Pairing of 10 active electrons in levels of a ring: quasi-spin bounds

Above one frozen level, the model keeps five levels (m=±1, m=±2, m=±3, m=±4, m=±5) at ε = 0, 3, 8, 15, 24 (in model units), with room for 2, 2, 2, 2, 2 time-reversed pairs. Of the 10 electrons, one in m=±1 and one in m=±2 stay unpaired (seniority 2), and their fixed energy 3 is left out. With p_j pairs in level j, and S₊ = Σ S_j₊ creating a pair in any state,
H = 6 p₂ + 16 p₃ + 30 p₄ + 48 p₅ − G S₊S₋, G = 15.
Bound the lowest energy E in this sector.

Bounds are rounded outwards (lower ones down, upper ones up), and the terms that go into them to the safe side. Gaps come from the printed numbers, unless stated otherwise.

Blocking leaves Ω = 1, 1, 2, 2, 2 places for 4 pairs. The levels are quasi-spins 1/2, 1/2, 1, 1, 1, with S_j₊S_j₋ = p_j(Ω_j − p_j + 1). The Fermi sea p = (1, 1, 2, 0, 0) gives E ≤ 38 − 15·(1·1 + 1·1 + 2·1) = −22. The total quasi-spin is ≤ 4, so its Casimir gives S₊S₋ ≤ 4·5 = 20 and E ≥ 38 − 15·20 = −262. The state φ that attains 20 fills each level to 1/2, and has energy (1/2)·194 − 300 ≤ −203.0.

Cauchy–Schwarz. Here the hole ordering S₊S₋ = S₋S₊ does better. With weights w = 0.12, 0.13, 0.25, 0.25, 0.25 of sum 1, S₋S₊ ≤ Σ S_j₋S_j₊/w_j, so H ≥ Σ f_j(p_j) with convex f_j:
f₁ = −(15/0.12)(p + 1)(1 − p), increments 125.0
f₂ = 6 p − (15/0.13)(p + 1)(1 − p), increments 121.4
f₃ = 16 p − (15/0.25)(p + 1)(2 − p), increments 16.0, 136.0
f₄ = 30 p − (15/0.25)(p + 1)(2 − p), increments 30.0, 150.0
f₅ = 48 p − (15/0.25)(p + 1)(2 − p), increments 48.0, 168.0
The 4 smallest increments end at 121.4 (next: 125.0) and give p = (0, 1, 1, 1, 1), so E ≥ −125 + 6 − 104 − 90 − 72 ≥ −385.0.

Pair vibrations (RPA). Close the lowest three levels, with four pairs and energy 38. Let b = S_j₋/√Ω_j above and S_j₊/√Ω_j below. Then b†b is at most the number of excitations and [b, b†] ≤ 1, so Bogoliubov's sum of squares for true bosons, if stable, still bounds H from below. Give the bosons the coupling 1.3, and bound the other 13.7 of G by the Casimir. The modes solve
1/z + 1/(z − 6) + 2/(z − 16) + 2/(30 − z) + 2/(48 − z) = 1/1.3.
At z = 21.97 the left side is at most 0.04552 + 0.06262 + 0.33501 + 0.24907 + 0.07684 < 1/1.3, so this chemical potential is stable, and the roots below that are ≤ 1.01, 7.38 and 21.97. Their shifts from the closed levels give the zero-point energy, so E ≥ 38 − (1.01 − 0) − (7.38 − 6) − (21.97 − 16) − 13.7·20 ≥ −244.4.

Two-level pieces. Write H as a sum of four pieces, each with one step of the spectrum and a share of G, so that E is at least the sum of their minima. With q pairs above level k, a piece is tridiagonal in q, for two quasi-spins that Perron–Frobenius makes maximal.
k | piece | quasi-spins | q | lowest ≥
1 | 6 q − 1.35 S₊S₋ | 1/2, 7/2 | 3 to 4 | −6.78
2 | 10 q − 3 S₊S₋ | 1, 3 | 2 to 4 | −31.76
3 | 14 q − 5.1 S₊S₋ | 2, 2 | 0 to 4 | −76.76
4 | 18 q − 5.55 S₊S₋ | 3, 1 | 0 to 2 | −96.08
Piece 1 has diagonal (−3.6, 2.4) and off-diagonal −1.35·(4). Shifted by 6.78, its pivots are 3.18, 0.010 > 0.
Piece 2 has diagonal (−16, −12, 4) and off-diagonal −3·(√24, √24). Shifted by 31.76, its pivots are 15.8, 6.05, 0.084 > 0.
Piece 4 has diagonal (−66.6, −59.7, −30.6) and off-diagonal −5.55·(√24, √24). Shifted by 96.08, its pivots are 29.5, 11.3, 0.078 > 0.
Summing all four, E ≥ −211.38.

Barta. No off-diagonal element of H is positive, so E is at least the least local energy Hψ/ψ of any ψ > 0. With the amplitude Π x_j^p_j on each placement of the 4 pairs, Hψ/ψ = Σ 2ε_j p_j − G[4 + (Σ p_j/x_j)(Σ (Ω_j − p_j) x_j)]. For x = 1, 0.971, 0.891, 0.784, 0.689, the five lowest of the 26 fillings p and the highest are
(1, 1, 0, 2, 0): 66 − 15·(4 + 4.5809·3.16) ≥ −211.14
(1, 0, 1, 2, 0): 76 − 15·(4 + 4.6734·3.24) ≥ −211.13
(0, 0, 0, 2, 2): 156 − 15·(4 + 5.4538·3.753) ≥ −211.03
(1, 1, 2, 0, 0): 38 − 15·(4 + 4.2746·2.946) ≥ −210.90
(1, 1, 1, 1, 0): 52 − 15·(4 + 4.42772·3.053) ≥ −210.77
(0, 1, 1, 0, 2): 118 − 15·(4 + 5.055·3.459) ≥ −204.28
So E ≥ −211.14.

The projected BCS state (S₁₊ + 0.95 S₂₊ + 0.88 S₃₊ + 0.78 S₄₊ + 0.67 S₅₊)⁴|blocked⟩/4! has a squared norm of about 15.4, the t⁴ coefficient of (1 + t) (1 + 0.9025 t) (1 + 0.7744 t)² (1 + 0.6084 t)² (1 + 0.4489 t)². It has ⟨p⟩ ≈ 0.613, 0.585, 1.08, 0.945, 0.775 and, from unrounded values, Σ 2ε_j⟨p_j⟩ ≤ 86.3827 and ⟨S₊S₋⟩ ≥ 19.647336, so E ≤ 86.3827 − 15·19.647336 ≤ −208.327. Barta's least and greatest local energies Hψ/ψ for a converged ψ > 0 (26 components, 20 ms) give −208.332 ≤ E ≤ −208.331, with ⟨p⟩ ≈ 0.613, 0.587, 1.08, 0.944, 0.777. That upper bound is a gain of 186.331 on the sea, of which this projected state misses 0.0021%.

The column G = 15 gives the gap from each lower bound above to −208.331, as a share of that gain. The other two use their own gains, and retuned, unrounded bounds.
method | G = 3.75 | G = 15 | G = 60 | time
Casimir | 189% | 29% | 6.4% | <1 ms
Cauchy–Schwarz | 156% | 95% | 80% | 30 ms
bosons | 104% | 19% | 4.4% | 0.1 s
two-level pieces | 34% | 1.6% | 0.086% | 70 ms
Barta | 25% | 1.5% | 0.080% | 30 ms